Temple's bound for an excited level of H₈⁷⁺ as a piece of the simple cubic lattice

Nuclei 1–8, each of charge 1, are fixed at (0,0,1), (0,1,0), (0,1,1), (1,1,0), (1,1,1), (1,2,0), (1,2,1) and (2,2,1), in units of 4. An electron in ℝ³, at distances r₁, …, r₈ from them, has H = −½Δ − 1/r₁ − … − 1/r₈ in atomic units. We enclose the lowest level E that transforms like x+y under Cs, about the centroid, from a trial function's mean ⟨H⟩ and variance σ².

Bounds are rounded outwards (lower ones down, upper ones up), and gaps come from the printed numbers. Each basis's ⟨H⟩ and Eckart's numerator are rounded up, and ρ and Eckart's denominator down.

The point group Cs makes the sites within {1,8}, {2,6} and {3,7} equivalent. The distances, which the sums use unrounded, are
site | to 1 | to 2 | to 3 | to 4 | to 5 | to 6 | to 7 | to 8 | others' charge/distance, summed
1 | 0 | 5.66 | 4 | 6.93 | 5.66 | 9.80 | 8.94 | 11.3 | 1.05
2 | 5.66 | 0 | 4 | 4 | 5.66 | 5.66 | 6.93 | 9.80 | 1.28
3 | 4 | 4 | 0 | 5.66 | 4 | 6.93 | 5.66 | 8.94 | 1.36
4 | 6.93 | 4 | 5.66 | 0 | 4 | 4 | 5.66 | 6.93 | 1.39
5 | 5.66 | 5.66 | 4 | 4 | 0 | 5.66 | 4 | 5.66 | 1.46

All trial functions below have E's symmetry. If ρ is at most the next level of that symmetry, then ⟨(H−E)(H−ρ)⟩ ≥ 0, so E ≥ ⟨H⟩ − σ²/(ρ − ⟨H⟩) once ⟨H⟩ < ρ. Birman–Schwinger with N Sturmian shells on each of the 8 sites and a bounded tail certifies these floors under the first three such levels:
N | lowest | second | third | time
2 | −5.56 | −5.56 | −5.56 | 40 ms
4 | −2.89 | −2.89 | −2.89 | 60 ms
6 | −2.16 | −2.10 | −2.06 | 0.2 s
8 | −1.98 | −1.88 | −1.76 | 1.0 s
10 | −1.933 | −1.806 | −1.649 | 4.7 s
So take ρ = −1.81.

As a first trial function u, add up
e^(−0.25rᵢ²) + e^(−1.5rᵢ²) for i = 1, and its negative for i = 8;
4e^(−0.25rᵢ²) + 4e^(−1.5rᵢ²) for i = 2, and its negative for i = 6;
9e^(−0.25rᵢ²) + 10e^(−1.5rᵢ²) for i = 3, and its negative for i = 7.
With T = −½Δ and V = T − H, normalized u has ⟨T⟩ = 0.4980, ⟨V⟩ = 2.3506, ‖Tu‖² = 0.737, 2⟨Tu,Vu⟩ = 3.331 and ⟨V²⟩ = 6.330. So ⟨H⟩ is in [−1.8526, −1.8525] and σ² = ‖Hu‖² − ⟨H⟩² ≈ 0.737 − 3.331 + 6.330 − 3.432, from unrounded integrals, is at most 0.304, which gives E ≥ −1.8526 − 0.304/0.0425 ≥ −9.01.

Now give each site Gaussians with exponents 0.005×2.5ʲ, j = 0–32 for s, 0–16 for p, 0–7 for d and 2–5 for f, and keep their combinations of that symmetry; the interval integrals take 45 s. Temple uses the Ritz vector, and Lehmann's bound is Temple's maximized over the basis, which grows in j or in angular momentum, whichever gives the smaller σ². The split is the percentage of σ² within 0.15 of a site, from 0.15 to 1.5, and beyond 1.5 (uncertified).
basis | size | ⟨H⟩ | σ² ≤ | split | Temple | Lehmann | its gap/(−E)
s, j≤4 | 15 | −1.781 | 0.246 | 31/51/18 | none | none | –
sp, j≤4 | 70 | −1.834 | 0.186 | 35/53/12 | −9.59 | −9.07 | 380%
spd, j≤4 | 165 | −1.844 | 0.189 | 38/52/10 | −7.41 | −6.89 | 265%
spd, j≤7 | 264 | −1.900 | 0.190 | 85/14/1 | −4.02 | −3.51 | 85%
spd, j≤11 | 320 | −1.902 | 0.0421 | 98/1/1 | −2.36 | −2.30 | 21%
spd, j≤16 | 390 | −1.9028 | 0.00469 | 94/1/5 | −1.954 | −1.952 | 2.6%
spd, j≤21 | 405 | −1.90286 | 0.000711 | 64/5/31 | −1.9106 | −1.9102 | 0.39%
spd, j≤26 | 420 | −1.90286 | 0.000307 | 16/12/72 | −1.9062 | −1.9059 | 0.16%
spdf, j≤26 | 528 | −1.902982 | 6.82×10⁻⁵ | 68/8/24 | −1.90372 | −1.90368 | 0.037%
spdf, j≤32 | 546 | −1.902982 | 2.56×10⁻⁵ | 14/20/66 | −1.90326 | −1.90322 | 0.013%
In the last row Temple's bound is 2.56×10⁻⁵/0.0930 ≈ 0.00028 under ⟨H⟩, and beats the Sturmian floor −1.933.

Raising the top exponent from 119 to 11642 divides σ² by 9.0 and lifts Temple's bound by 0.41, while the unrounded ⟨H⟩ moves by 1×10⁻⁵. A missing cusp costs variance in proportion to (charge × ψ)² at the site. The best ψ has |ψ| = 0.039 at {1,8}, |ψ| = 0.16 at {2,6}, |ψ| = 0.33 at {3,7}, |ψ| < 0.0001 at {4} and |ψ| < 0.0001 at {5}, which, counting every site, predicts shares of 1%, 19%, 80%, <1% and <1%; within 0.15 of the sites, the row spd, j≤11 has 1%, 18%, 80%, <1% and <1%.

Leaving out some of the 546 functions moves the two unrounded bounds as follows:
left out | ⟨H⟩ rises by | Lehmann falls by
j>11 | 1.3×10⁻⁵ | 0.39
exponents up to 0.0125 | 9.5×10⁻⁸ | 2.9×10⁻⁶
p | 0.0021 | 0.050
d | 0.0017 | 0.019
f | 0.00011 | 0.0022
those on {1,8} | 0.00083 | 0.0073
those on {2,6} | 0.010 | 0.020
those on {3,7} | 0.050 | 0.60
those on {4} | 5.2×10⁻⁵ | 0.0013
those on {5} | 0.00015 | 0.0040

The second level's floor from N = 6, −2.10, is under E itself and can't serve as ρ. With ρ = −1.88 from N = 8, Temple's last gap would be 0.0011 in place of 0.00028. Lehmann's method with two levels under ρ = −1.65 gives E ≥ −1.90307. Its floor for the second level of this symmetry, with the second Ritz value, puts that level in [−1.75706, −1.75688], which is [0.14592, 0.14619] above E. By Eckart's inequality, at most (⟨H⟩ − E)/(ρ − E) ≤ 8.8×10⁻⁵/0.0930 ≤ 0.00095 of the last Ritz vector's squared norm lies outside the true state. Altogether −1.90307 ≤ E ≤ −1.902982.